Counting the bound states of the well r e^(−r) + 4r e^(−3r)

In the continuum in three dimensions, H = −∇² + V(r) (ħ = 1, mass ½), with V(r) = −40(r e^(−r) + 4r e^(−3r)). For E = 0, −4 and −10, limit the number N(ℓ) of levels below E with angular momentum ℓ, and the total Σ(2ℓ + 1)N(ℓ).

Limits and their constants are rounded outwards to the digits shown (lower ones down, upper ones up), before being turned into whole counts. The tables' limits and the percentages come from the printed numbers.

In t = ln r, N(ℓ) counts the levels of −d²/dt² − q below −λ², where λ = ℓ + ½ and q = r²(E − V). At E = 0, q = 40r³(1 + 4e^(−2r))e^(−r), which peaks at r ≈ 2.9. As q ≤ 54.34 ≤ 7.5², only ℓ ≤ 6 can count (Hardy). Each nodal interval needs its own share of ∫q₊^p dt, where q₊ = max(q, 0) (Bargmann for p = 1, otherwise Glaser–Martin–Grosse–Thirring):
∫q₊ dt = 2480/27 ≈ 91.852, times 1/2, gives N ≤ 45.93/λ
∫q₊² dt = 836125/243 ≈ 3440.8, times 3/16, gives N ≤ 645.2/λ³
∫q₊⁴ dt ≈ 7013800, times 945/8192, gives N ≤ 809100/λ⁷
Solvable wells in t, with y ∝ r^b, give both limits. Morse's c + A(2y − y²) has ⌈(√A − √(λ² − c))/|b| − ½⌉ levels. Pöschl and Teller's c + Ay/(1 + y)² has ⌈(√(A + b²/4) − 2√(λ² − c))/b − ½⌉ levels. A negative count means none. Interval arithmetic proves:
(a) Aimed at ℓ = 4, y = √(r/2.9) allows q ≥ −120.53 + 170(2y − y²), so N ≥ ⌈25.576 − 2√(λ² + 120.53)⌉.
(b) Aimed at ℓ = 0, y = r/3.2 allows q ≥ −9.94 + 60(2y − y²), so N ≥ ⌈7.245 − √(λ² + 9.94)⌉.
(c) Aimed at ℓ = 4, y = (r/2.7)^(5/2) allows q ≤ 9.04 + 192y/(1 + y)², so N ≤ ⌈5.066 − 4√(λ² − 9.04)/5⌉ for λ² > 9.04.
(d) Aimed at ℓ = 0, y = (r/2.6)² allows q ≤ 228y/(1 + y)², so N ≤ ⌈7.067 − λ⌉.
The table has the three integral limits that depend on λ, which are to be rounded down, and the lettered ones, which are to be rounded up. Then come the range that all the limits prove, and the true N from a validated node count.
ℓ | p=1 | p=2 | p=4 | (a) | (b) | (c) | (d) | proved | N
0 | 91.9 | 5170 | 104000000 | 3.59 | 4.05 | none | 6.57 | 5–7 | 6
1 | 30.7 | 192 | 47400 | 3.41 | 3.75 | none | 5.57 | 4–6 | 5
2 | 18.4 | 41.3 | 1330 | 3.05 | 3.22 | none | 4.57 | 4–5 | 4
3 | 13.2 | 15.1 | 126 | 2.52 | 2.53 | 3.64 | 3.57 | 3–4 | 3
4 | 10.3 | 7.09 | 21.7 | 1.84 | 1.75 | 2.39 | 2.57 | 2–3 | 3
5 | 8.36 | 3.88 | 5.32 | 1.01 | 0.90 | 1.39 | 1.57 | 2 | 2
6 | 7.07 | 2.35 | 1.66 | 0.05 | 0.02 | 0.46 | 0.57 | 1 | 1
The total, 124, is bracketed by 5 + 12 + 20 + 21 + 18 + 22 + 13 = 111 and 7 + 18 + 25 + 28 + 27 + 22 + 13 = 140. For ℓ ≤ 6, Bargmann alone allows 631, and all the integrals 471. Numerically, as λ rises from ½, N drops at λ ≈ 0.646, 2.120, 3.389, 4.559, 5.690 and 6.820. These have Σλ ≈ 23.224 and Σλ³ ≈ 644.91, which are 51% and 99.96% of their Lieb–Thirring limits, 45.93 and 645.2.

At E = −4, q = −4r² + 40r³e^(−r) + 160r³e^(−3r), which peaks at r ≈ 2.0 and vanishes at 0.0211 and 3.58. As q ≤ 30.5 ≤ 6.5², only ℓ ≤ 5 can count. The integrals are about 41.697, 904.63 and 594910, so N ≤ 20.85/λ, 169.7/λ³ and 68630/λ⁷.
(a) Aimed at ℓ = 4, y = r/2 allows q ≥ −19.77 + 50(2y − y²), so N ≥ ⌈6.571 − √(λ² + 19.77)⌉.
(b) Aimed at ℓ = 0, y = (r/2.1)^(3/2) allows q ≥ −1.09 + 31(2y − y²), so N ≥ ⌈3.211 − 2√(λ² + 1.09)/3⌉.
(c) Aimed at ℓ = 4, y = (r/1.9)³ allows q ≤ 8.51 + 92y/(1 + y)², so N ≤ ⌈2.737 − 2√(λ² − 8.51)/3⌉ for λ² > 8.51.
(d) Aimed at ℓ = 0, y = (r/1.6)^(5/2) allows q ≤ 152y/(1 + y)², so N ≤ ⌈4.457 − 4λ/5⌉.
ℓ | p=1 | p=2 | p=4 | (a) | (b) | (c) | (d) | proved | N
0 | 41.7 | 1360 | 8790000 | 2.09 | 2.43 | none | 4.06 | 3–5 | 3
1 | 13.9 | 50.3 | 4020 | 1.87 | 1.99 | none | 3.26 | 2–4 | 3
2 | 8.34 | 10.9 | 113 | 1.47 | 1.40 | none | 2.46 | 2–3 | 2
3 | 5.96 | 3.96 | 10.7 | 0.91 | 0.77 | 1.45 | 1.66 | 1–2 | 2
4 | 4.64 | 1.87 | 1.84 | 0.24 | 0.13 | 0.46 | 0.86 | 1 | 1
5 | 3.80 | 1.02 | 0.46 | −0.51 | −0.53 | −0.37 | 0.06 | 0 | 0
The total, 45, is bracketed by 3 + 6 + 10 + 7 + 9 = 35 and 5 + 12 + 15 + 14 + 9 = 55.

At E = −10, q = −10r² + 40r³e^(−r) + 160r³e^(−3r), which peaks at r ≈ 1.3 and vanishes at 0.0581 and 2.24. As q ≤ 14.17 ≤ 4.5², only ℓ ≤ 3 can count. The integrals are about 17.375, 177.24 and 25518, so N ≤ 8.688/λ, 33.24/λ³ and 2944/λ⁷.
(a) Aimed at ℓ = 2, y = (r/1.3)^(5/4) allows q ≥ −4.86 + 19(2y − y²), so N ≥ ⌈2.987 − 4√(λ² + 4.86)/5⌉.
(b) Aimed at ℓ = 0, y = (r/1.4)^(3/2) allows q ≥ −1 + 14(2y − y²), so N ≥ ⌈1.994 − 2√(λ² + 1)/3⌉.
(c) Aimed at ℓ = 2, y = (r/1.2)³ allows q ≤ 2.04 + 52y/(1 + y)², so N ≤ ⌈1.956 − 2√(λ² − 2.04)/3⌉ for λ² > 2.04.
(d) Aimed at ℓ = 0, y = (r/1.2)^(5/2) allows q ≤ 60y/(1 + y)², so N ≤ ⌈2.639 − 4λ/5⌉.
ℓ | p=1 | p=2 | p=4 | (a) | (b) | (c) | (d) | proved | N
0 | 17.4 | 266 | 377000 | 1.17 | 1.24 | none | 2.24 | 2–3 | 2
1 | 5.80 | 9.85 | 173 | 0.85 | 0.79 | 1.66 | 1.44 | 1–2 | 1
2 | 3.48 | 2.13 | 4.83 | 0.32 | 0.19 | 0.59 | 0.64 | 1 | 1
3 | 2.49 | 0.78 | 0.46 | −0.33 | −0.44 | −0.17 | −0.16 | 0 | 0
The total, 10, is bracketed by 2 + 3 + 5 = 10 and 3 + 6 + 5 = 14.